Ground-state bootstrap of a Fermi–Pasta–Ulam–Tsingou chain with fixed ends

On the whole of ℝ², with ħ = 1, H = ½(p_x² + p_y²) + V and
  V = 0.1[x³ + (y − x)³ − y³] + [x⁴ + (y − x)⁴ + y⁴] − 3y².
Bound the ground energy E₀ on both sides.

Bounds, including derived ones, are rounded outwards (lower ones down, upper ones up). Widths, growth factors and percentages come from the printed numbers, and keep two significant digits.

Expanded, V = 2x⁴ − 4x³y + 6x²y² − 4xy³ + 2y⁴ + 0.3x²y − 0.3xy² − 3y². The partial derivatives of V are
  V_x = 8x³ − 12x²y + 12xy² − 4y³ + 0.6xy − 0.3y²
  V_y = −4x³ + 12x²y − 12xy² + 8y³ + 0.3x² − 0.6xy − 6y
Stationarity, ⟨[H, O]⟩ = 0, gives
  O = xp_x: ⟨p_x²⟩ = 8⟨x⁴⟩ − 12⟨x³y⟩ + 12⟨x²y²⟩ − 4⟨xy³⟩ + 0.6⟨x²y⟩ − 0.3⟨xy²⟩
  O = yp_y: ⟨p_y²⟩ = −4⟨x³y⟩ + 12⟨x²y²⟩ − 12⟨xy³⟩ + 8⟨y⁴⟩ + 0.3⟨x²y⟩ − 0.6⟨xy²⟩ − 6⟨y²⟩
  O = p_x: 8⟨x³⟩ − 12⟨x²y⟩ + 12⟨xy²⟩ − 4⟨y³⟩ + 0.6⟨xy⟩ − 0.3⟨y²⟩ = 0
  O = p_y: −4⟨x³⟩ + 12⟨x²y⟩ − 12⟨xy²⟩ + 8⟨y³⟩ + 0.3⟨x²⟩ − 0.6⟨xy⟩ − 6⟨y⟩ = 0
So E₀ = ⟨ε⟩, with ε = 6x⁴ − 12x³y + 18x²y² − 12xy³ + 6y⁴ + 0.75x²y − 0.75xy² − 6y².

Every state has ⟨O†O⟩ ≥ 0, and the ground state also has ⟨O†[H, O]⟩ ≥ 0, as O cannot lower its energy. For O = ∂_x + W, with a polynomial W, these are ⟨P⟩ ≥ 0 and ⟨N⟩ ≥ 0, where
  P = xV_x + W² − W_x, N = ½V_xx − 2WV_x + 0.5|∇W|², and likewise in the other variables.

From below:
  O = ∂_x + 2.6x − 1.1y + 0.1xy: P₁ = 8x⁴ − 12x³y + 12.01x²y² − 4xy³ + 1.12x²y − 0.52xy² + 6.76x² − 5.72xy + 1.21y² − 0.1y − 2.6
  O = ∂_y − 1.1x + y + 0.1x² − 0.1xy + 0.1y²: P₂ = 0.01x⁴ − 4.02x³y + 12.03x²y² − 12.02xy³ + 8.01y⁴ − 0.22x³ + 0.72x²y − 1.02xy² + 0.2y³ + 1.21x² − 2.2xy − 5y² + 0.1x − 0.2y − 1
  ε − 0.5P₁ − 0.5P₂ = 1.995x⁴ − 3.99x³y + 5.98x²y² − 3.99xy³ + 1.995y⁴ + 0.11x³ − 0.17x²y + 0.02xy² − 0.1y³ − 3.985x² + 3.96xy − 4.105y² − 0.05x + 0.15y + 1.8
This equals −0.5 + vᵀGv, where the positive pivots of G's Gaussian elimination show that it is a sum of squares:
  v = (y², xy, x², y, x, 1), G = [1.995, −1.995, 1.9, −0.05, −0.005, −2.08; −1.995, 2.18, −1.995, 0.015, −0.019, 2.03; 1.9, −1.995, 1.995, −0.066, 0.055, −2.04; −0.05, 0.015, −0.066, 0.055, −0.05, 0.075; −0.005, −0.019, 0.055, −0.05, 0.095, −0.025; −2.08, 2.03, −2.04, 0.075, −0.025, 2.3], pivots ≈ 2.0, 0.19, 0.14, 0.037, 0.028, 0.052
Hence E₀ ≥ −0.5.

Give weight 1 to x and y and weight 2 to each momentum. Both conditions, for all O up to a total weight, and stationarity, for products of two such O, form a semidefinite program in the moments. Its least and greatest ⟨H⟩ bound E₀, and its duals are checked exactly. The width between the bounds is relative to the zero-point energy, E₀ − min V ≈ 2.80.

constraints | free moments | lower | upper | width | seconds
⟨V⟩ with position moments only | 14 | −2.1194 | none | — | 0.02
weight 2, without ⟨O†[H, O]⟩ ≥ 0 | 11 | −0.33 | none | — | 0.02
weight 2 (8 operators) | 15 | −0.33 | 1.42 | 0.63 | 0.03
weight 3 (16 operators) | 33 | 0.625 | 0.96 | 0.12 | 0.07
weight 4 (30 operators) | 50 | 0.67957 | 0.749 | 0.025 | 0.4
weight 5 (50 operators) | 83 | 0.6801359 | 0.68031 | 6.2×10⁻⁵ | 2
weight 6 (80 operators) | 113 | 0.68014524 | 0.68014552 | 1.0×10⁻⁷ | 14

Trial states give E₀ ≤ 1.03 (Hartree product) and E₀ ≤ 0.68014533 (44 oscillator states a variable). The bootstrap's upper bound passes the first at weight 3.

With constraints left out at weight 5, each bound's distance from the opposite end of the best interval, [0.68014524, 0.68014533], grows by the factor in brackets:

restriction | lower | upper
no product of two momenta | 0.67970 (×47) | 0.771 (×550)
no O above weight 2 mixes variables | 0.651 (×3100) | 0.85 (×1000)
⟨O†O⟩ only without momenta | 0.68001 (×14) | 0.694 (×84)
⟨O†O⟩ only to weight 4 | 0.680089 (×6.0) | 0.691 (×66)
no O of weight 5 acts on x | 0.67974 (×43) | 0.720 (×240)

The same constraints bound other means. The further columns are uncertified.

mean of | certified at weight 5 | a loose optimum at weight 2, without ⟨O†[H, O]⟩ ≥ 0 | Hartree product state
x | [0.05070, 0.05115] | 0.015 | 0.45
y | [0.08713, 0.08793] | 0.019 | 0.73
x² | [0.32369, 0.32374] | 0.40 | 0.36
y² | [0.64459, 0.64475] | 1.11 | 0.75
xy | [0.28599, 0.28609] | 0.49 | 0.33
x⁴ | [0.26588, 0.26595] | 0.35 | 0.30
p_x² | [1.31965, 1.31978] | 1.31 | 1.59

The covariance of x and y is in [0.28149, 0.28168], so they are correlated. The variance of x is at least 0.321, so the dipole sum rule makes its polarizability at least 4 × 0.321² ≥ 0.412. A Gaussian with variances 0.16 and 0.18, centred at (0.47, 0.76), gives E₀ ≤ 1.101, above the best upper bound by 15% of the zero-point energy.